Three charges: a lower bound from the local energy, built term by term

Particles 1, 2 and 3 move with masses 1, 4 and 0.5 and charges −1, −1 and 2, and their centre of mass is at rest. The distances of 1 and 2 from 3 are a and b, and from each other u. Throughout, ∇² stands for Σ∇ᵢ²/mᵢ and ∇f·∇g for Σ∇ᵢf·∇ᵢg/mᵢ, summed over the moving particles. E is the ground-state energy. In units with ħ = 1, in which the Coulomb energy of unit charges at unit distance is 1,
  H = −∇²/2 + V, with V = −2/a − 2/b + 1/u.
A large variational calculation gives E ≈ −1.22129 (computed), and the continuum starts at −8/9. The task is to prove a lower bound without a basis set.

The configurations are |a − b| ≤ u ≤ a + b. The cosines of the triangle's angles at 1, 2 and 3 are c₁ = (a² + u² − b²)/(2au), c₂ = (b² + u² − a²)/(2bu) and c = (a² + b² − u²)/(2ab). The lowest state is unique and has no nodes, so it is a function of a, b and u. With Δ = ∇²,
  |∇a|² = 3, |∇b|² = 9/4, |∇u|² = 5/4, ∇a·∇b = 2c, ∇a·∇u = c₁, ∇b·∇u = c₂/4, Δa = 6/a, Δb = 9/(2b), Δu = 5/(2u).

The local energy of φ = exp(−S) is
  W = Hφ/φ = V + ΔS/2 − |∇S|²/2.
For any state ψ of this form, integration by parts gives ⟨ψ|H − W|ψ⟩ = ∫|∇ψ − ψ∇φ/φ|²/2 ≥ 0, so E ≥ inf W (Barta's inequality). Here S must be finite inside the region. It may have cusps, but no kink across a surface, which would add a delta function to W. W is concave in the coefficients of S, so optimizing them is a convex problem with one constraint for each configuration, and only a few constraints are active. Adding a multiple of f to S changes W at the rate Δf/2 − ∇S·∇f. It can raise the best bound by at most its coefficient times the sum of these rates, weighted by the active constraints' Lagrange multipliers. Limits are for ε → 0⁺. Where W diverges, the constraint is that its leading coefficient is not negative, and the rates are those of that coefficient. The rates use the printed coefficients. Multipliers and optimized values are only computed. The multipliers add up to 1, apart from those where W diverges, and negligible ones are left out. “Proved” means that W ≥ the bound, with its denominators cleared, was verified rigorously for all configurations by Bernstein subdivision. Proved bounds are rounded down, and the gaps and their percentages come from the bounds and E as printed.

Start with S = αa + βb + γu, for which
  W = (3α − 2)/a + (9β − 8)/(4b) + (5γ + 4)/(4u) − 3α²/2 − 9β²/8 − 5γ²/8 − 2αβc − αγc₁ − βγc₂/4.
With γ = 0, β = 0.9 and α = 0.67, E ≥ −2.8 is proved, which leaves a gap of 1.6 to the computed E.
At the optimum, the active constraints are:
  (1) a = 1/ε + 2, b = 2, u = 1/ε (particle 1 far away, in line on the same side of 3): W → −3α²/2 − 2αβ − αγ − 9β²/8 + βγ/4 − 5γ²/8 + 9β/8 − 1, multiplier 0.5
  (2) a = 2, b = 1/ε + 2, u = 1/ε (particle 2 far away, in line on the same side of 3): W → −3α²/2 − 2αβ + αγ − 9β²/8 − βγ/4 − 5γ²/8 + 3α/2 − 1, multiplier 0.5
  (3) a = 2 + ε, b = ε, u = 2 (particle 2 at 3, in line on the same side of 3): εW → 9β/4 − 2, multiplier 1.2
  (4) a = ε, b = 2 + ε, u = 2 (particle 1 at 3, in line on the same side of 3): εW → 3α − 2, multiplier 1
Constraint (1) lies on a = 1/ε + ℓ, b = ℓ, u = 1/ε for some ℓ, where
  W → (9β − 8)/(4ℓ) − 3(α + 2β/3 + γ/3)²/2 − 11(β − γ)²/24.

Each new term comes from a scan of simple ones, with constants sized from the variational wave function. Every candidate in turn is added, with all the coefficients roughly optimized, and one is picked by how much of the gap it closes, with a penalty for a long Δf. The other candidates shown are sampled afterwards, favouring those that gain, but leaving out any that beat it or nearly tie. Pairs of the candidates shown are tried too, though some may be skipped. A pair is kept only if it looks clearly better than those tried that include the term picked and have no tiny coefficient. The search also tries dropping a term that it added earlier, or changing any constant in it. These tries are reported only when they are adopted.

Round 1. About 170 candidates are tried for a term δf, including these:
  f = ln(3 + a), Δf = 6/(a(3 + a)) − 3/(3 + a)².
  f = a²/(b + u), Δf = 18/(b + u) − 9a²/(2b(b + u)²) − 5a²/(2u(b + u)²) − 4a(2c + c₁)/(b + u)² + a²(7 + c₂)/(b + u)³.
  f = ln(10 + a), Δf = 6/(a(10 + a)) − 3/(10 + a)².
  f = ab/(a + b), Δf = (9a⁴ + 8a³b + 8ab³ − 8abu² + 12b⁴)/(2ab(a + b)³).
  f = ln(10 + b² + u²), Δf = (210 + a² + 11b² + 15u²)/(10 + b² + u²)².
  f = (u − a)³/(5 + b)², Δf = −18(u − a)²/(a(5 + b)²) + 15(u − a)²/(2u(5 + b)²) + 3(17 − 8c₁)(u − a)/(2(5 + b)²) − 9(u − a)³/(b(5 + b)³) + 3(8c − c₂)(u − a)²/(5 + b)³ + 27(u − a)³/(2(5 + b)⁴).
  f = ln(50 + a² + u²), Δf = 51/(2(50 + a² + u²)) − 12a²/(50 + a² + u²)² − 5u²/(50 + a² + u²)² − 8auc₁/(50 + a² + u²)².
The rates are left out, because not all their weighted sums are reliable.
With all the coefficients optimized again:
  f | best δ | bound
  ln(3 + a) | 0.23 | −2.69
  a²/(b + u) | −0.13 | −2.37
  ln(10 + a) | 0.91 | −2.67
  ab/(a + b) | 0.11 | −2.39
  ln(10 + b² + u²) | no gain (meaning under about 1% of what is left to gain)
  (u − a)³/(5 + b)² | no gain
  ln(50 + a² + u²) | no gain
Some of their pairs, including the one that looked best, as δf + ηg:
  f | g | best δ, η | bound
  a²/(b + u) | ab/(a + b) | −0.079, 0.079 | −2.30
  ln(10 + a) | (u − a)³/(5 + b)² | 7.2, 0.050 | −2.54
  ln(3 + a) | ab/(a + b) | 2.4, 0.43 | −1.96
  ln(3 + a) | a²/(b + u) | 0.034, −0.12 | −2.37
Keep ln(3 + a) and ab/(a + b), so that S = αa + βb + γu + δ ln(3 + a) + ηab/(a + b).
With η = 0.4, δ = 2, γ = 0.7, β = 0.57 and α = −0.04, E ≥ −1.98 is proved, which leaves a gap of 0.76.
At the optimum, the active constraints are:
  (1) a = 1.58, b = 1/ε + 1.58, u = 1/ε (particle 2 far away, in line on the same side of 3): multiplier 0.79
  (2) a = 0.32, b = 0.14, u = 0.46 (in line on opposite sides of 3): multiplier 0.11
  (3) a = 1.56, b = 0.24, u = 1.32 (in line on the same side of 3): multiplier 0.1
Constraint (1) lies on a = ℓ, b = 1/ε + ℓ, u = 1/ε for some ℓ, where
  W → (3α + 3η − 2)/ℓ − 11(β + γ)²/24 + 3δ/(ℓ(3 + ℓ)) − 3δ/(2(3 + ℓ)²) − 3(α + 2β/3 − γ/3 + η + δ/(3 + ℓ))²/2.

Round 2. About 170 candidates are tried for a term ζf, including these:
  f = b²/(2 + a + u), Δf = 27/(2(2 + a + u)) − 6b²/(a(2 + a + u)²) − 5b²/(2u(2 + a + u)²) − b(8c + c₂)/(2 + a + u)² + b²(17 + 8c₁)/(2(2 + a + u)³).
  f = (u − a)³/(0.5 + b)², Δf = −18(u − a)²/(a(0.5 + b)²) + 15(u − a)²/(2u(0.5 + b)²) + 3(17 − 8c₁)(u − a)/(2(0.5 + b)²) − 9(u − a)³/(b(0.5 + b)³) + 3(8c − c₂)(u − a)²/(0.5 + b)³ + 27(u − a)³/(2(0.5 + b)⁴).
  f = ab/(5 + a + b), Δf = 9a/(2b(5 + a + b)) + 6b/(a(5 + a + b)) + 4c/(5 + a + b) − a(9 + 4c)/(5 + a + b)² − 4b(3 + c)/(5 + a + b)² + ab(21 + 16c)/(2(5 + a + b)³).
  f = (a − b)²/(5 + a + b)², Δf = 12(a − b)/(a(5 + a + b)²) − 9(a − b)/(b(5 + a + b)²) + (21 − 16c)/(2(5 + a + b)²) − 12(a − b)²/(a(5 + a + b)³) − 9(a − b)²/(b(5 + a + b)³) − 6(a − b)/(5 + a + b)³ + 3(21 + 16c)(a − b)²/(2(5 + a + b)⁴).
  f = 1/(5 + a + u), Δf = −6/(a(5 + a + u)²) − 5/(2u(5 + a + u)²) + (17 + 8c₁)/(2(5 + a + u)³).
  f = (a − b)²/(10 + u)², Δf = 12(a − b)/(a(10 + u)²) − 9(a − b)/(b(10 + u)²) + (21 − 16c)/(2(10 + u)²) − 5(a − b)²/(u(10 + u)³) + 2(a − b)(c₂ − 4c₁)/(10 + u)³ + 15(a − b)²/(2(10 + u)⁴).
With all the coefficients optimized again:
  f | rates at (1), (2), (3) | weighted sum | best ζ | bound
  b²/(2 + a + u) | −4.9, 2.4, 1.1 | −3.5 | −0.19 | −1.55
  (u − a)³/(0.5 + b)² | 8.2, 0.031, −0.38 | 6.4 | 0.090 | −1.66
  ab/(5 + a + b) | −0.93, 0.71, 1.6 | −0.50 | −0.37 | −1.85
  (a − b)²/(5 + a + b)² | 0, 0.21, −0.51 | −0.028 | no gain
  1/(5 + a + u) | 0, −0.25, 0.043 | −0.023 | −17 | −1.74
  (a − b)²/(10 + u)² | 0, 0.061, −0.17 | −0.010 | −2.1 | −1.95
Keep b²/(2 + a + u), so that S = αa + βb + γu + δ ln(3 + a) + ηab/(a + b) + ζb²/(2 + a + u).
With ζ = −0.2, η = 0.3, δ = 1.5, γ = 0.4, β = 0.77 and α = 0.03, E ≥ −1.56 is proved, which leaves a gap of 0.34.
At the optimum, the active constraints are:
  (1) a = 0.95, b = 2.2, u = 2.11 (72° apart as seen from 3): multiplier 0.58
  (2) a = 2.76, b = 0.67, u = 2.09 (in line on the same side of 3): multiplier 0.39
  (3) a = 0.3, b = 0.3, u = 0.6 (in line on opposite sides of 3): multiplier 0.03

Round 3. About 170 candidates are tried for a term κf, including these:
  f = ln(2 + a + b − u), Δf = 6/(a(2 + a + b − u)) + 9/(2b(2 + a + b − u)) − 5/(2u(2 + a + b − u)) − (13 + 8c − 4c₁ − c₂)/(2(2 + a + b − u)²).
  f = ln(10 + b + u), Δf = 9/(2b(10 + b + u)) + 5/(2u(10 + b + u)) − (7 + c₂)/(2(10 + b + u)²).
  f = (u − a)³/(0.5 + b)².
  f = ln(5 + b + u), Δf = 9/(2b(5 + b + u)) + 5/(2u(5 + b + u)) − (7 + c₂)/(2(5 + b + u)²).
  f = u², Δf = 15/2. It makes ε²W → −5κ²/2 at a = 1/ε + 2, b = 2, u = 1/ε, so κ = 0.
  f = (u − a)/(2 + b), Δf = −6/(a(2 + b)) + 5/(2u(2 + b)) − 9(u − a)/(2b(2 + b)²) + (8c − c₂)/(2(2 + b)²) + 9(u − a)/(2(2 + b)³).
With all the coefficients optimized again:
  f | rates at (1), (2), (3) | weighted sum | best κ | bound
  ln(2 + a + b − u) | −0.29, −0.80, 7.7 | −0.25 | −0.43 | −1.46
  ln(10 + b + u) | −0.081, 0.053, 0.67 | −0.0062 | no gain
  (u − a)³/(0.5 + b)² | 1.8, 1.8, −3.1 | 1.7 | 0.029 | −1.52
  ln(5 + b + u) | −0.13, 0.077, 1.2 | −0.0094 | no gain
  (u − a)/(2 + b) | −0.15, 1.1, −4.5 | 0.21 | 0.47 | −1.45
Keep (u − a)/(2 + b), so that S = αa + βb + γu + δ ln(3 + a) + ηab/(a + b) + ζb²/(2 + a + u) + κ(u − a)/(2 + b).
With κ = 0.5, ζ = −0.27, η = 0.13, δ = 1.9, γ = 0.2, β = 0.85 and α = 0.154, E ≥ −1.47 is proved, which leaves a gap of 0.25.
At the optimum, the active constraints are:
  (1) a = 2.23, b = 0.8, u = 1.91 (57° apart as seen from 3): multiplier 0.54
  (2) a = 0.95, b = 1.48, u = 1.63 (81° apart as seen from 3): multiplier 0.26
  (3) a = 2.2, b = 1/ε + 2.2, u = 1/ε (particle 2 far away, in line on the same side of 3): multiplier 0.1
  (4) a = 0.94, b = 0.96, u = 1.4 (95° apart as seen from 3): multiplier 0.08
  (5) a = 4, b = 1, u = 3 (in line on the same side of 3): multiplier 0.02
  (6) a = ε², b = ε + ε², u = ε (both at 3, in line on the same side of 3): ε²W → 3α + δ + 3η − 3κ/2 − 2, multiplier 0.096

Round 4. About 170 candidates are tried for a term νf, including these:
  f = ln(30 + u²), Δf = 15/(2(30 + u²)) − 5u²/(30 + u²)².
  f = (u − a)/(5 + a + u), Δf = −6/(a(5 + a + u)) + 5/(2u(5 + a + u)) − 6(u − a)/(a(5 + a + u)²) − 5(u − a)/(2u(5 + a + u)²) + 7/(2(5 + a + u)²) + (17 + 8c₁)(u − a)/(2(5 + a + u)³).
  f = (a − b)²/(2 + a + b)², Δf = 12(a − b)/(a(2 + a + b)²) − 9(a − b)/(b(2 + a + b)²) + (21 − 16c)/(2(2 + a + b)²) − 12(a − b)²/(a(2 + a + b)³) − 9(a − b)²/(b(2 + a + b)³) − 6(a − b)/(2 + a + b)³ + 3(21 + 16c)(a − b)²/(2(2 + a + b)⁴).
  f = a²/(5 + b + u), Δf = 18/(5 + b + u) − 9a²/(2b(5 + b + u)²) − 5a²/(2u(5 + b + u)²) − 4a(2c + c₁)/(5 + b + u)² + a²(7 + c₂)/(5 + b + u)³.
  f = a²/(10 + b + u), Δf = 18/(10 + b + u) − 9a²/(2b(10 + b + u)²) − 5a²/(2u(10 + b + u)²) − 4a(2c + c₁)/(10 + b + u)² + a²(7 + c₂)/(10 + b + u)³.
  f = (a − b)³/(10 + u)², Δf = 18(a − b)²/(a(10 + u)²) − 27(a − b)²/(2b(10 + u)²) + 3(21 − 16c)(a − b)/(2(10 + u)²) − 5(a − b)³/(u(10 + u)³) + 3(a − b)²(c₂ − 4c₁)/(10 + u)³ + 15(a − b)³/(2(10 + u)⁴).
With all the coefficients optimized again:
  f | rates at (1), (2), (3), (4), (5), (6) | weighted sum | best ν | bound
  ln(30 + u²) | 0.017, 0.024, 0, 0.026, 0.0048, 0 | 0.018 | 3.0 | −1.401
  (u − a)/(5 + a + u) | 0.12, −0.13, 0, −0.19, 0.18, −0.6 | −0.038 | −2.5 | −1.408
  (a − b)²/(2 + a + b)² | 0.0041, 0.19, 0, 0.37, −0.0069, 0 | 0.081 | 0.25 | −1.440
  a²/(5 + b + u) | −0.35, 0.61, 0, 0.77, −1.9, 0 | −0.0068 | no gain
  a²/(10 + b + u) | −0.185, 0.381, 0, 0.462, −1.16, 0 | 0.013 | no gain
  (a − b)³/(10 + u)² | 0.020, −0.047, 3.8, −0.0026, −0.28, 0 | 0.37 | 0.022 | −1.450
Keep ln(30 + u²), so that S = αa + βb + γu + δ ln(3 + a) + ηab/(a + b) + ζb²/(2 + a + u) + κ(u − a)/(2 + b) + ν ln(30 + u²).
With ν = 3, κ = 0.5, ζ = −0.35, η = 0.1, δ = 2.1, γ = −0.24, β = 0.87 and α = 0.12, E ≥ −1.41 is proved, which leaves a gap of 0.19.
At the optimum, the active constraints are:
  (1) a = 1.99, b = 0.72, u = 1.71 (57° apart as seen from 3): multiplier 0.4
  (2) a = 1.5, b = 4.9, u = 4.8 (77° apart as seen from 3): multiplier 0.3
  (3) a = 0.83, b = 0.88, u = 1.17 (86° apart as seen from 3): multiplier 0.18
  (4) a = 2.2, b = 1/ε + 2.2, u = 1/ε (particle 2 far away, in line on the same side of 3): multiplier 0.07
  (5) a = 5.2, b = 1.3, u = 3.9 (in line on the same side of 3): multiplier 0.05
  (6) a = ε², b = ε + ε², u = ε (both at 3, in line on the same side of 3): ε²W → 3α + δ + 3η − 3κ/2 − 2, multiplier 0.1

Round 5. About 160 candidates are tried for a term τf, including these:
  f = ln(3 + a²), Δf = 18/(3 + a²) − 12a²/(3 + a²)².
  f = ln(1 + u), Δf = 5/(2u(1 + u)) − 5/(4(1 + u)²).
  f = (u − a)³/(2 + b)², Δf = −18(u − a)²/(a(2 + b)²) + 15(u − a)²/(2u(2 + b)²) + 3(17 − 8c₁)(u − a)/(2(2 + b)²) − 9(u − a)³/(b(2 + b)³) + 3(8c − c₂)(u − a)²/(2 + b)³ + 27(u − a)³/(2(2 + b)⁴).
  f = (u − a)³/(0.5 + b)².
With all the coefficients optimized again:
  f | rates at (1), (2), (3), (4), (5), (6) | weighted sum | best τ | bound
  ln(3 + a²) | −0.50, −0.099, 1.3, −1.1, −0.90, 0 | −0.12 | no gain
  ln(1 + u) | −0.047, −0.11, 0.037, 0, −0.072, 0 | −0.049 | −0.59 | −1.389
  (u − a)³/(2 + b)² | −0.22, 1.1, 0.30, 12, 0.62, 0 | 1.2 | 0.092 | −1.355
  (u − a)³/(0.5 + b)² | −0.96, 1.9, 1.3, 12, 2.6, 0 | 1.4 | 0.038 | −1.378
Keep (u − a)³/(2 + b)², so that S = αa + βb + γu + δ ln(3 + a) + ηab/(a + b) + ζb²/(2 + a + u) + κ(u − a)/(2 + b) + ν ln(30 + u²) + τ(u − a)³/(2 + b)².
With τ = 0.09, ν = 3.5, κ = 0.6, ζ = −0.24, η = 0.1, δ = 2.3, γ = −0.39, β = 0.86 and α = 0.102, E ≥ −1.358 is proved, which leaves a gap of 0.14.

In all, S = 0.102a + 0.86b − 0.39u + 2.3 ln(3 + a) + 0.1ab/(a + b) − 0.24b²/(2 + a + u) + 0.6(u − a)/(2 + b) + 3.5 ln(30 + u²) + 0.09(u − a)³/(2 + b)²
gives E ≥ −1.358. The gap is 8.7% of the first one, and 41% of the binding energy. Optimized, all the terms give −1.355, and leaving out one that was added earlier would give:
  without ln(3 + a): −2.02
  without ab/(a + b): −1.398
  without b²/(2 + a + u): −1.60
  without (u − a)/(2 + b): −1.48
  without ln(30 + u²): −1.43